Bounds on the magnetization curve of the spin-1 Heisenberg antiferromagnet on a six-coordinated trigonal net, J = (1, 1, 1)

Spins 1 sit on an infinite six-coordinated trigonal net. Its 3D cell has three sites (A1 to A3), and A1(0,0,1) is A1 shifted by (0,0,1) cells. Each cell's nine bonds form three symmetry classes:
class 1, J₁ = 1: A1–A1(0,0,1), A2–A2(0,0,1), A3–A3(0,0,1) (making chains)
class 2, J₂ = 1: A1–A2(−1,0,1), A1–A3(0,1,−1), A2–A3(1,1,1) (making chains)
class 3, J₃ = 1: A1–A2, A1–A3, A2–A3 (making triangles)
H = Σ J Sᵢ·Sⱼ − h Σ Sᶻᵢ counts each bond once, with ħ = 1. Bound the ground-state energy per site e at every h ≥ 0, and the field h* at which all spins become polarized.

Decimal bounds and ranges are rounded outwards (lower ends down, upper ends up). Gaps come from the rounded bounds.

Let c₁, c₂, c₃ be the mean of ⟨S·S⟩ over each class, and m that of ⟨Sᶻ⟩. Then e = c₁ + c₂ + c₃ − hm. A piece with total spin T has Tᶻ ≤ T, so any rising line under its levels, plotted against T, is an operator inequality in Tᶻ. Averaged over the piece's symmetry copies, it holds for these means in any state. S₁, S₂, … are a piece's spins as listed, and a sum of spins shares its letter with its quantum number.

The bond A1–A1(0,0,1) has levels −2, −1, 1 at T = 0, 1, 2, so c₁ ≥ max[−2, 2m − 2, 4m − 3].
The bond A1–A2(−1,0,1) likewise gives c₂ ≥ max[−2, 2m − 2, 4m − 3].
The bond A1–A2 likewise gives c₃ ≥ max[−2, 2m − 2, 4m − 3].
(a) On the triangle {A1, A2, A3}, T = S₁+S₂+S₃ gives S₁·S₂ + S₁·S₃ + S₂·S₃ = (1/2)T(T+1) − 3. Its lowest level for each T is −3, −2, 0, 3 at T = 0, 1, 2, 3, and Tᶻ averages to 3m. So
  3c₃ ≥ max[−3, 3m − 3, 6m − 4, 9m − 6].
(b) On the square {A1, A2(−1,0,0), A1(0,0,−1), A2(−1,0,1)} (opposite corners first), K = S₁+S₂, L = S₃+S₄ and T = K+L give K·L = (1/2)T(T+1) − (1/2)L(L+1) − (1/2)K(K+1). Its lowest level for each T is −6, −5, −3, 0, 4 at T = 0, 1, 2, 3, 4, and Tᶻ averages to 4m. So
  2c₁ + 2c₂ ≥ max[−6, 4m − 6, 8m − 7, 12m − 9, 16m − 12].
(c) On the four-arm star {A1, A1(0,0,1), A1(0,0,−1), A2(−1,0,1), A3(0,1,−1)}, K = S₂+S₃+S₄+S₅ and T = S₁+K give S₁·K = (1/2)T(T+1) − (1/2)K(K+1) − 1. Its lowest level for each T is −2, −3, −4, −5, −1, 4 at T = 0, 1, 2, 3, 4, 5, and Tᶻ averages to 5m. So
  2c₁ + 2c₂ ≥ max[−5, 20m − 17, 25m − 21].

Minimizing e under these, with c₁ ≤ 1, c₂ ≤ 1, c₃ ≤ 1 and |m| ≤ 1, gives a broken line:
h | optimal c₁, c₂, c₃ | optimal m | e ≥
0 to 1 | −1/2, −2, −1 | 0 | −7/2
1 to 5 | −1, −3/2, −3/4 | 1/4 | −13/4 − (1/4)h
5 to 6 | −5/6, −4/3, −2/3 | 1/3 | −17/6 − (1/3)h
6 to 8 | −1/2, −1, −1/3 | 1/2 | −11/6 − (1/2)h
8 to 9 | −1/6, −1/3, 0 | 2/3 | −1/2 − (2/3)h
9 to 11 | 0, 0, 1/4 | 3/4 | 1/4 − (3/4)h
above 11 | 1, 1, 1 | 1 | 3 − h
As e is concave in h, and its slope is at least −1, only the corners need proof, each by a positive combination of the inequalities. For example:
  h = 0: e = c₃ + (c₁ + c₂) ≥ −1 − 5/2 = −7/2
  h = 6: e = (c₃ − 2m) + (c₁ + c₂ − 4m) ≥ −4/3 − 7/2 = −29/6
  h = 11: e = (c₁ − 4m) + (c₂ − 4m) + (c₃ − 3m) ≥ −3 − 3 − 2 = −8

Trial states give upper bounds. In the cone state the spins have azimuth 0° at A1, 120° at A2, 240° at A3, advancing by 120°, 120° and 180° per cell along the axes, and one polar angle θ. So e ≤ −(5/2) sin²θ + 3 cos²θ − h cos θ, which is least at cos θ = (1/11)h, up to 1.
State 1 has all spins up: c₁ = 1, c₂ = 1, c₃ = 1 and m = 1, so e ≤ 3 − h.

The pieces are added one at a time below. Gaps are relative to 2.500, the size of the trial energy at h = 0. The last column is what the inequalities allow once e is at most the trial energy, before that is rounded.
h | e ≥ from bonds | with (a) | with (b) | with (c) | e ≤ | gap | m over its saturated value
0 | −6.000 | −5.000 | −4.000 | −3.500 | −2.500 (cone) | 40% | ≤ 0.39
2 | −6.000 | −5.000 | −4.000 | −3.750 | −2.681 (cone) | 43% | ≤ 0.53
4 | −6.000 | −5.000 | −4.250 | −4.250 | −3.227 (cone) | 41% | ≤ 0.66
6 | −6.000 | −5.334 | −4.834 | −4.834 | −4.136 (cone) | 28% | 0.12 to 0.78
8 | −7.000 | −6.334 | −5.834 | −5.834 | −5.409 (cone) | 17% | 0.30 to 0.87
10 | −8.000 | −7.334 | −7.250 | −7.250 | −7.045 (cone) | 8.2% | 0.60 to 0.96

Above h = 11 the lower bound equals the polarized state's energy, so h* ≤ 11. The cone is lower than that state up to h = 11. So h* = 11 exactly.